Completing the square for an oscillator with a non-polynomial term in three dimensions

(a) A particle in three dimensions has H = −∇² + V with V = 9r² + 16/(1 + r²) − 16/(1 + r²)² (ħ²/2m = 1). E₀ is its lowest energy. Bound E₀ from below by factorizing H, and from above by a trial state.
(b) E₀ is its lowest energy with angular momentum ℓ = 2. The rest is as in (a).

Bounds are rounded outwards (lower ones down, upper ones up). Gaps, and the percentages by which bounds miss, come from the rounded numbers as printed.

(a) The ground state has no node, so work among radial states. Here ∇²ψ = ψ″ + 2ψ′/r, with weight r². Put y = 1/(1 + r²) ∈ (0, 1], so that y′ = −2ry², r² = 1/y − 1 and V = 9/y − 9 + 16y − 16y².

For real W(r), integrating ‖ψ′ + Wψ‖² by parts gives H = A†A + U, with A = d/dr + W and U = V + div W − W², where div W = W′ + 2W/r. As A†A ≥ 0, E₀ ≥ inf U, and a number lies under U if the difference can be written with no negative term.

With W = ary, U = 9/y − 9 + (−a² + a + 16)y + (a² + 2a − 16)y², and inf U is largest near a = 4.28. For W = 4ry,
  div W = 4y + 8y² and W² = 16y − 16y²
  U = 9/y − 9 + 4y + 8y²
  y(U − 21/2) = 9 − 39y/2 + 4y² + 8y³ = (y − 3/4)²(16 + 8y) ≥ 0
so E₀ ≥ 21/2 = 10.5.

Upper bound. The mean energy of any trial state is at least E₀. The state ψ = y^a has ⟨yⁿ⁺¹⟩/⟨yⁿ⟩ = (4a + 2n − 3)/(2(2a + n)), and kinetic energy 3a(4a − 3)/(2(2a + 1)). So ⟨H⟩ = 3a(4a − 3)/(2(2a + 1)) + 18(2a − 1)/(4a − 5) − 9 + 4(4a − 3)/a − 2(4a − 1)(4a − 3)/(a(2a + 1)), which has a minimum near a = 2.93, and a = 3 gives E₀ ≤ 81/14 + 90/7 − 9 + 12 − 66/7 = 171/14 < 12.22.

A more flexible state does better. Take ψ = (1 − 4y/5)φ with φ = y⁴, so that ψ′/φ = r(8y² − 8y). Averaging over the normalized φ², ⟨yⁿ⁺¹⟩/⟨yⁿ⟩ = (2n + 13)/(2(n + 8)), so ⟨1/y⟩ = 14/11, ⟨y⟩ = 13/16, ⟨y²⟩ = 65/96, ⟨y³⟩ = 221/384 and ⟨y⁴⟩ = 4199/8448. Then
  norm = ⟨1 − 8y/5 + 16y²/25⟩ = 1 − 13/10 + 13/30 = 2/15
  kinetic = ⟨64y − 192y² + 192y³ − 64y⁴⟩ = 52 − 130 + 221/2 − 4199/132 = 91/132
  potential = ⟨9/y − 117/5 + 904y/25 − 1184y²/25 + 896y³/25 − 256y⁴/25⟩ = 126/11 − 117/5 + 1469/50 − 481/15 + 1547/75 − 4199/825 = 1493/1650
and E₀ ≤ (91/132 + 1493/1650)/(2/15) = 5261/440 < 11.96.

So 10.50 ≤ E₀ ≤ 11.96, a gap of 12% of the zero-point energy. Numerically (uncertified) E₀ ≈ 11.853. On the same scale the lower bound misses it by 11%, and the upper bounds 12.22 and 11.96 by 3.1% and 0.90%. In the numerical state, ⟨A†A⟩ makes up 34% of E₀ − 21/2 and ⟨U − 21/2⟩ the other 66%.

(b) Writing ψ = r²Yf(r), with Y a spherical harmonic, makes f a radial function in 7 dimensions, with ∇²f = f″ + 6f′/r and weight r⁶.

For real W(r), integrating ‖f′ + Wf‖² by parts gives H = A†A + U, with A = d/dr + W and U = V + div W − W², where div W = W′ + 6W/r.

With W = ary, U = 9/y − 9 + (−a² + 5a + 16)y + (a² + 2a − 16)y², and inf U is largest near a = 5.73. For W = 6ry,
  div W = 30y + 12y² and W² = 36y − 36y²
  U = 9/y − 9 + 10y + 32y²
  y(U − 131/6) = 9 − 185y/6 + 10y² + 32y³ = 32y(y − 1/2)² + 42(y − 233/504)² + 143/6048 ≥ 0
so E₀ ≥ 131/6 > 21.83.

With W = r(a + by²), U = (9 − a²)/y + a² + 7a − 9 + (16 − 2ab)y + (2ab + 3b − 16)y² + (4b − b²)y³ + b²y⁴, and inf U is largest near a = 2.84 and b = 0.680. For W = r(57/20 + 17y²/25),
  div W = 399/20 + 51y²/25 + 68y³/25 and W² = 3249/(400y) − 3249/400 + 969y/250 − 969y²/250 + 289y³/625 − 289y⁴/625
  U = 351/(400y) + 7629/400 + 3031y/250 − 2521y²/250 + 1411y³/625 + 289y⁴/625
  y(U − 493/20) = 351/400 − 2231y/400 + 3031y²/250 − 2521y³/250 + 1411y⁴/625 + 289y⁵/625 = (y − 5/12)²[(1 − y)[(1 − y)(13379/3750 + 289y/625) + 38663/30000] + 1877/10800] + (1627/388800 − 1723y/518400) ≥ 0
so E₀ ≥ 493/20 = 24.65.

Upper bound. The state f = y^a has ⟨yⁿ⁺¹⟩/⟨yⁿ⟩ = (4a + 2n − 7)/(2(2a + n)), and kinetic energy 7a(4a − 7)/(2(2a + 1)). So ⟨H⟩ = 7a(4a − 7)/(2(2a + 1)) + 18(2a − 1)/(4a − 9) − 9 + 4(4a − 7)/a − 2(4a − 7)(4a − 5)/(a(2a + 1)), which has a minimum near a = 3.80, and a = 4 gives E₀ ≤ 14 + 18 − 9 + 9 − 11/2 = 53/2 = 26.5.

A more flexible state does better. Take f = (1 − y)φ with φ = y⁵, so that f′/φ = r(12y² − 10y). Averaging over the normalized φ², ⟨yⁿ⁺¹⟩/⟨yⁿ⟩ = (2n + 13)/(2(n + 10)), so ⟨1/y⟩ = 18/11, ⟨y⟩ = 13/20, ⟨y²⟩ = 39/88, ⟨y³⟩ = 221/704 and ⟨y⁴⟩ = 323/1408. Then
  norm = ⟨1 − 2y + y²⟩ = 1 − 13/10 + 39/88 = 63/440
  kinetic = ⟨100y − 340y² + 384y³ − 144y⁴⟩ = 65 − 3315/22 + 1326/11 − 2907/88 = 161/88
  potential = ⟨9/y − 27 + 43y − 57y² + 48y³ − 16y⁴⟩ = 162/11 − 27 + 559/20 − 2223/88 + 663/44 − 323/88 = 399/220
and E₀ ≤ (161/88 + 399/220)/(63/440) = 229/9 < 25.45.

So 24.65 ≤ E₀ ≤ 25.45, a gap of 3.2% of the height above the bottom of the well. Numerically (uncertified) E₀ ≈ 24.715. On the same scale the lower bounds 21.83 and 24.65 miss it by 12% and 0.26%, and the upper bounds 26.50 and 25.45 by 7.2% and 3.0%. In the numerical state, and for the last W, ⟨A†A⟩ makes up 1% of E₀ − 493/20 and ⟨U − 493/20⟩ the other 99%.